Closed-form bounds for [12]annulene in the Hubbard model

The molecule is C₁₂H₁₂, with the SMILES C1=CC=CC=CC=CC=CC=C1. Its 12 carbons, numbered in that order, have one π orbital each, and the 12 bonds are 1–2–…–12 and 1–12. The Hamiltonian is H = −t Σ hᵢⱼ + U Σ nᵢ↑nᵢ↓, where hᵢⱼ = Σσ (c†ᵢσ cⱼσ + h.c.) hops along a bond. Here t = 1 and U = 6, so energies are in units of t.

We bracket E₀, the lowest energy of this finite lattice model with 12 π electrons, from the bond graph and its spectrum. Working figures are rounded, while bounds come from interval arithmetic.

Bounds are rounded outwards (lower ones down, upper ones up), and working figures to the nearest. Gaps and percentages come from the printed bounds, and a percentage after “at least” is rounded down.

The graph is bipartite, with the six atoms 1, 3, 5, 7, 9 and 11 on one sublattice and six on the other, so by Lieb's theorem the ground state has spin 0. Its adjacency matrix A has two zero eigenvalues, and the others are ±x, where y = x² solves y⁵ − 12y⁴ + 54y³ − 112y² + 105y − 36 = 0. So x = 2, 1.73205 (twice) and 1 (twice). Dropping the repulsion gives E₀ ≥ −2Σx ≥ −14.929.

Langer and Mattis's bound splits H − 18 by spin, into two copies of Tσ + 1.5Σsᵢ(nᵢσ − ½), where Tσ is one spin's hopping and sᵢ = 2nᵢ,−σ − 1 = ±1 is conserved. With s the diagonal matrix of those signs, each is at least −½tr√(A² + 2.25 − 1.5(As + sA)). Changing sign on one sublattice reverses only the last term, so by concavity it can be dropped:
E₀ ≥ 18 − tr√(A² + 2.25) ≈ 18 − 2(2.5000 + 2×2.2913 + 2×1.8028) − 2×1.5 = −6.3764, and the certified bound is E₀ ≥ −6.377.

Counting closed walks avoids the eigenvalues. From tr A² = 24, Jensen's inequality gives E₀ ≥ 18 − 12√(2 + 2.25) ≥ −6.739. The graph has 12 bonds, 12 two-bond paths and 12 three-bond paths, so tr A⁴ = 2×12 + 4×12 = 72 and tr A⁶ = 2×12 + 12×12 + 6×12 = 240. The Gauss rule with these moments of y = x² has nodes at the roots of y² − 4y + 2, 0.586 and 3.414, with weights 6.000 and 6.000. It can only overestimate √(y + 2.25), whose fourth derivative is negative, so E₀ ≥ −6.384, which recovers 98% of the 0.362 that Jensen lost.

For upper bounds, let the two spins fill the negative levels of −A with opposite staggered potentials ±Δ. At Δ = 2.7, with ω = √(x² + Δ²), each eigenvalue ±x contributes −x²/ω to the hopping energy and Δ/ω to the total staggered moment.

x | eigenvalues | ω | x²/ω | Δ/ω
2.00000 | 2 | 3.3601 | 1.1904 | 0.8035
1.73205 | 4 | 3.2078 | 0.9352 | 0.8417
1.00000 | 4 | 2.8792 | 0.3473 | 0.9378
0.00000 | 2 | 2.7000 | 0.0000 | 1.0000

The hopping energy is −7.5108, and the moment per atom is m = 0.89375. Each atom's double occupancy is (1 − mᵢ²)/4, and uneven moments only lower the total, so this spin-density wave's repulsion is at most 18(1 − m²) ≈ 3.6218, and E₀ ≤ −3.888.

A product of singlets puts the two-electron ground state on 1–12, 2–3, 4–5, 6–7, 8–9 and 10–11 (3 − √13 = −0.6056 each). The other six bonds average to zero, so E₀ ≤ −3.633.

With the spin-density wave, −6.377 ≤ E₀ ≤ −3.888, a gap of 64% of that state's binding energy from separate atoms. A Lanczos vector over 853,776 determinants reaches −5.080, so at least 47% of that gap is on the upper side. The ground state is also a trial state at any other U′, with energy E₀ + (U′ − 6)D, where D = Σ⟨nᵢ↑nᵢ↓⟩. Langer and Mattis's bound is −10.024 at U′ = 2.5 and −3.465 at U′ = 13, so (−3.465 + 5.080)/7 ≤ D ≤ (−5.080 + 10.024)/3.5. The mean double occupancy D/12 therefore lies between 0.019 and 0.118.